Sums of squares for a spin-½ chain of period two with XYY, XZ, Z and X terms

Each cell n ∈ ℤ has two spins ½, with Pauli matrices (Xₙ, Yₙ, Zₙ) and (X′ₙ, Y′ₙ, Z′ₙ), and

H = Σₙ [X′ₙYₙ₊₁Y′ₙ₊₁ + 0.5 XₙZ′ₙ − 0.25 Z′ₙ − 2 Xₙ].

Bound the ground-state energy per cell, e, by writing H as a constant plus squares.

Bounds are rounded outwards (lower ones down, upper ones up), but values after ≈ are rounded to the nearest. Gaps come from the printed numbers.

Term by term, e ≥ −3.75. Anticommuting terms do better: (X′₁Y₂Y′₂ − 2X₂)² = 5, which leaves −0.25Z′₁ and 0.5X₁Z′₁, so e ≥ −0.25 − √5 − 0.5 ≥ −2.987.

A square A†A has a nonnegative mean, and a Pauli string's lies in [−1, 1]. Write ≃ for equality once summed over translates.
A = 8 − 8X₂ − Z′₂ + 4X′₁Y₂Y′₂ has A†A = 145 − 128X₂ − 16Z′₂ + 16X₂Z′₂ + 64X′₁Y₂Y′₂ ≃ 145 − 128X₁ − 16Z′₁ + 16X₁Z′₁ + 64X′₁Y₂Y′₂.
The summand of H is then ≃ 0.015625 A†A − 2.265625 + 0.25 X₁Z′₁, so e ≥ −2.265625 − 0.25 = −2.515625.

A better choice:
B = 9 − 6X₂ + 2X₁Z′₁ + 4X′₁Y₂Y′₂ has B†B = 137 − 108X₂ + 36X₁Z′₁ − 24X₁Z′₁X₂ + 72X′₁Y₂Y′₂ ≃ 137 − 108X₁ + 36X₁Z′₁ − 24X₁Z′₁X₂ + 72X′₁Y₂Y′₂.
C = 1 − 2X₂ − X₁Z′₁ + Z′₁X₂ + X₁X₂ has C†C = 8 − 4X₁ − 4Z′₁ − 4X₂ + 4X₁Z′₁X₂ ≃ 8 − 8X₁ − 4Z′₁ + 4X₁Z′₁X₂.
The summand of H is then ≃ (1/72) B†B + (1/16) C†C − 173/72 + (1/12) X₁Z′₁X₂, so e ≥ −173/72 − 1/12 = −179/72 ≈ −2.4861.

Matrix-product states of bond dimension χ give e ≤ −2.46562 (χ = 2) and −2.465755 (χ = 4 to 32). From its unrounded means, the best has ⟨B†B⟩ = 1.46 and ⟨C†C⟩ = 0.00026. With their weights these contribute 0.0203 + 0.00002 = 0.02032, which up to rounding is its excess over −179/72. The best product state found has −2.250000, which puts the correlation energy at about 0.215755. Gaps to −2.465755 below are fractions of that.

A semidefinite program finds the best squares built from all strings, of limited length, in a window of sites (ordered 1, 1′, 2, …), with leftover terms of H bounded by their size:

most factors | most sites spanned | window | strings | e ≥ | gap | time
1 | 1 | 4 | 13 | −3.25001 | 363% | 0.01 s
1 | 1 | 12 | 37 | −3.25001 | 363% | 0.01 s
2 | 2 | 4 | 40 | −2.484 | 8.5% | 0.02 s
2 | 2 | 10 | 112 | −2.47011 | 2.0% | 0.03 s
2 | 3 | 6 | 100 | −2.46649 | 0.34% | 0.04 s
3 | 3 | 4 | 112 | −2.484 | 8.5% | 0.02 s
3 | 3 | 6 | 208 | −2.46613 | 0.17% | 0.07 s
2 | 3 | 10 | 184 | −2.46649 | 0.34% | 0.05 s
3 | 3 | 8 | 304 | −2.465797 | 0.019% | 0.1 s
3 | 3 | 12 | 496 | −2.465760 | 0.0023% | 0.3 s
3 | 4 | 6 | 397 | −2.46613 | 0.17% | 0.2 s
4 | 4 | 6 | 640 | −2.46613 | 0.17% | 0.6 s
4 | 4 | 8 | 1024 | −2.465797 | 0.019% | 1 s

So −2.465760 ≤ e ≤ −2.465755. The lower bound comes from the row (3, 3, 12), by a separate certificate that is not printed.

uncertified mean | best row's optimum | trial state
X′ₙYₙ₊₁Y′ₙ₊₁ | −0.380 | −0.380
XₙZ′ₙ | −0.918 | −0.918
Z′ₙ | −0.836 | −0.836
Xₙ | 0.918 | 0.918
XₙZ′ₙXₙ₊₁ | −1.000 | −1.000